Saturation field of competing exchange on the frustrated bilayer kagome lattice, J = (1, −1, 1)

Spins 1/2 sit on the infinite frustrated bilayer kagome lattice. Its 2D cell has six sites (A1 to A6), and A3(−1,1) is A3 shifted by (−1,1) cells. Each cell's 27 bonds form three symmetry classes:
class 1, J₁ = 1: A1–A3, A1–A3(−1,1), A1–A5, A1–A5(0,1), A2–A4, A2–A4(1,−1), A2–A6, A2–A6(1,0), A3–A5, A3–A5(1,0), A4–A6, A4–A6(0,1) (in a layer, making separate nets)
class 2, J₂ = −1: A1–A4, A2–A3, A5–A6 (rungs, making dimers)
class 3, J₃ = 1: A1–A2, A1–A2(−1,1), A1–A6, A1–A6(0,1), A2–A5, A2–A5(1,0), A3–A4, A3–A4(1,−1), A3–A6, A3–A6(1,0), A4–A5, A4–A5(0,1) (diagonals between the layers, making a connected net)
H = Σ J Sᵢ·Sⱼ − h Σ Sᶻᵢ counts each bond once, with ħ = 1. Bound h*, the least h at which the fully polarized state is a ground state.

Bounds are rounded outwards (lower ones down, upper ones up), and a tiny safety margin can shift even round values. Gaps come from the printed bounds.

Let p₁, p₂, p₃ average the singlet projector Π = 1/4 − S·S by class, and n average ν = 1/2 − Sᶻ. A cell's energy exceeds the polarized state's by −12p₁ + 3p₂ − 12p₃ + 6hn. Since 0 ≤ Πᵢⱼ ≤ νᵢ + νⱼ, and the antiferromagnetic couplings sum to 8 at A1, h* ≤ 8.

Give a magnon, or one flipped spin, the amplitudes u = 0, 1, 1, 0, −1, −1 on A1, A2, A3, A4, A5, A6 in every cell. A bond's Π is then (Δu)²/2, and by class Σ(Δu)² is 8 × 1² + 4 × 2² = 24, 0 and 8 × 1² + 4 × 2² = 24. So h* ≥ (24 + 24)/(2 × 4) = 6.

A search for compact bound states of two, three or four magnons found none that beats one magnon.

Spread the coefficients of −12p₁ + 3p₂ − 12p₃ + 6hn over a cluster to make an operator W, perhaps with added terms whose weights cancel over equivalent places. If W ≥ 0, then summing its symmetry copies shows that no state lies below the polarized one, so h* ≤ h. Here is one of 12 clusters tried with tuned weights, the best trade-off of bound and simplicity in its size range:
I, a tetrahedron: A1, A2, A4, A6
The table has the best h at which a search by Newton's method certified each, to 0.001, with the number of free weights in brackets.
cluster | sites | equal weights | tuned weights | added pair terms | added three-site terms | gap relative to 6.000 | seconds
I | 4 | 6.829 | 6.001 (3) | 6.001 (5) | 6.001 (6) | 0.017% | 0.2

At h = 6.01, number the sites of I from 1 to 4 and share out these weights evenly:
Π, class 1, total −12: −4 over 2–3, 3–4; −8 over 2–4
Π, class 2, total 3: 3 over 1–3
Π, class 3, total −12: −12 over 1–2, 1–4
ν, total 36.06: 9 over 1; 24.06 over 2, 4; 3 over 3
With 1 to 4 flipped spins, W's lowest levels are 0.0060, 2.0, 12, 36. Interval Cholesky factorization proves W ≥ 0.0059 outside the polarized state, where it vanishes, so h* ≤ 6.01. The table's 6.001 comes from a separate certificate at that h, with the weights tuned to seven decimals.

The best upper bound is the table's entry for I with tuned weights, whose certificate isn't printed. So 6.000 ≤ h* ≤ 6.001. The two sides are only 0.001 apart.